Bounds on ground-state correlations in the t–J model on the diamond chain at n = 7/9

Spin-½ electrons move on an infinite one-dimensional lattice with sites A, B and C in each cell, and the operators c are projected so that no site is doubly occupied. Each cell's bonds, with the far end's cell offset in brackets, are A–B, A–C, B–A(1), C–A(1). Coordination numbers are 4 for A, and 2 for B and C.

  H = Σ_bonds [−t T_ij + J(S_i·S_j − (1/4) n_i n_j)],

with T_ij = Σ_σ (c†_iσ c_jσ + h.c.), n_i = n_i↑ + n_i↓ and S_i the spin at i. Here t = 1 and J = 0.4. There are n = 7/9 electrons per site, or 7/3 per cell, and e is the ground-state energy per site. What can be proved about ⟨n(A0) n(B0)⟩ and ⟨n(B0)⟩ and about other local means, in any ground state averaged over the translations and point symmetries of H? Sites are named by position, so B1 is site B of cell 1.

Bounds and proved ranges are rounded outwards (lower ends down, upper ends up). Percentages and ratios come from the printed numbers.

Averaging also over spin rotations changes none of the means bounded here. The state's expectation values (moments) have the given density, and obey four more kinds of constraint. Minimizing and maximizing a mean over all symmetric moments that do so is a semidefinite program, whose dual certifies the range.

Positivity: ⟨O†O⟩ ≥ 0 for every O on one bond, and for all linear combinations of the following. Operators are taken from windows: those of radius 0 to 3, counted in bonds, around the sites A0 B0 hold 2, 6, 9 and 12 sites. The largest supplies c_i. That of radius 2 supplies S_i; n_i; c†_i c_j; c_i c_j; ñ_i c_j; S_i c_j; S_i S_j; S_i c_l. Here a pair i, j is a bond; l is two bonds from i; ñ_i = n_i − 2/3. Adjoints and all spin components are included. Positivity is also imposed for all O on the sites A0 B0 C0 A1. These involve 701 moments and give e ≥ −0.6646.

Energy: a ground state lies below every trial state. Uncorrelated sites, filled at random, have energy −98/1215. A Fermi sea with one fixed spin direction on each site (a net spin of 0.39 per site) gives e ≤ −0.5197. Matrix-product states of bond dimension 16, 40 and 100 give e ≤ −0.6177, −0.6197 and −0.6199. So the moments' energy is held below −0.6199.

Stationarity: ⟨[H, O]⟩ = 0 for every number-conserving O. A search among O of low degree gave eight independent equations with no new moments, raising the bound to −0.6643. An example follows. We write S_ij = ½ c†_i σ c_j + h.c. (σ being the Pauli matrices).
O = Σ_σ c†_iσ c_jσ − h.c., with i = B1, j = A1, gives after merging equivalent terms
  −2⟨n(A1)⟩ + 2⟨n(B1)⟩ + ⟨T(B1,C1)⟩ − ⟨T(A1,A2)⟩ + ⟨T(B0,B1)⟩ + ⟨T(C0,B1)⟩ − 0.5⟨n(A1) T(B1,C1)⟩ + 0.1⟨n(B1) T(A1,C1)⟩ + 2⟨S(A1)·S(B1,C1)⟩ − 0.4⟨S(B1)·S(A1,C1)⟩ − 0.1⟨n(A1) T(B1,A2)⟩ + 0.5⟨n(B1) T(A1,A2)⟩ + 0.4⟨S(A1)·S(B1,A2)⟩ − 2⟨S(B1)·S(A1,A2)⟩ + 0.1⟨n(B0) T(A1,B1)⟩ − 0.5⟨n(A1) T(B0,B1)⟩ − 0.4⟨S(B0)·S(A1,B1)⟩ + 2⟨S(A1)·S(B0,B1)⟩ + 0.1⟨n(C0) T(A1,B1)⟩ − 0.5⟨n(A1) T(C0,B1)⟩ − 0.4⟨S(C0)·S(A1,B1)⟩ + 2⟨S(A1)·S(C0,B1)⟩ = 0.
Without stationarity, the moments found at the lowest and highest ⟨n(A0) n(B0)⟩ make it 0.60 and −0.47.

Stability: the state is a ground state of H − μN for some chemical potential μ, so ⟨O†[H − μN, O]⟩ ≥ 0. This is imposed for linear combinations of one-site operators from the window of radius 2. Since μ is unknown, they have to conserve N. For Hermitian O it is the sum rule ⟨[O, [H, O]]⟩ ≥ 0:
  O = n(A0) gives 4⟨T(A0,B0)⟩ ≥ 0;
  O = Sᶻ(A0) gives ⟨T(A0,B0)⟩ − (16/15)⟨S(A0)·S(B0)⟩ ≥ 0.

The table has the proved ranges as constraints are added, and then as some are weakened again.
constraints | ⟨n(A0) n(B0)⟩ | ⟨n(B0)⟩ | seconds
single bonds and energy | 0.375 to 0.689 | 0.683 to 0.958 | <0.1
positivity and energy | 0.464 to 0.618 | 0.748 to 0.883 | 4
+ stationarity | 0.501 to 0.603 | 0.785 to 0.847 | 4
+ stability | 0.501 to 0.603 | 0.785 to 0.847 | 4
all four, with the mean-field ceiling −0.5197 | 0.463 to 0.670 | 0.739 to 0.887 | 4
no energy ceiling | 0.398 to 0.778 | 0.666 to 0.953 | 4
no energy ceiling and no stability | 0.397 to 0.778 | 0.666 to 0.953 | 4
For ⟨n(A0) n(B0)⟩, stationarity narrows the range by 34%. With no ceiling it is 3.7 times as wide. For ⟨n(B0)⟩, stationarity narrows the range by 54%. With no ceiling it is 4.6 times as wide.

With all constraints, the proved ranges are these, beside uncertified values.
mean | bonds apart | proved range | best trial state | mean field
⟨n(B0)⟩ | 0 | 0.785 to 0.847 | 0.818 | 0.833
⟨n(A0)⟩ | 0 | 0.640 to 0.763 | 0.697 | 0.667
⟨T(A0,B0)⟩ | 1 | 0.318 to 0.407 | 0.357 | 0.390
⟨T(A0,A1)⟩ | 2 | −0.319 to 0.390 | 0.089 | −0.276
⟨T(B0,B1)⟩ | 2 | −0.333 to 0.381 | −0.038 | −0.138
⟨S(A0)·S(B0)⟩ | 1 | −0.220 to −0.014 | −0.133 | 0.129
⟨S(B0)·S(C0)⟩ | 2 | −0.475 to 0.173 | −0.103 | 0.167
⟨S(B0)·S(B1)⟩ | 2 | −0.371 to 0.184 | 0.036 | 0.172
⟨S(A0)·S(A1)⟩ | 2 | −0.225 to 0.139 | −0.009 | 0.106
⟨n(A0) n(B0)⟩ | 1 | 0.501 to 0.603 | 0.543 | 0.518
⟨n(A0) n(A1)⟩ | 2 | 0.348 to 0.607 | 0.478 | 0.425
⟨n(B0) n(C0)⟩ | 2 | 0.581 to 0.724 | 0.660 | 0.667
⟨n(B0) n(C1)⟩ | 2 | 0.531 to 0.742 | 0.662 | 0.690

The sign of the spin correlation is antiferromagnetic for ⟨S(A0)·S(B0)⟩, and left open for ⟨S(B0)·S(C0)⟩, ⟨S(B0)·S(B1)⟩ and ⟨S(A0)·S(A1)⟩. The ranges prove, for instance, ⟨n(B0)⟩ > ⟨n(A0)⟩. They exclude the mean-field value of ⟨S(A0)·S(B0)⟩. The energy itself is known to 8.2% of the 0.5392 gained over the uncorrelated sites: −0.6643 ≤ e ≤ −0.6199.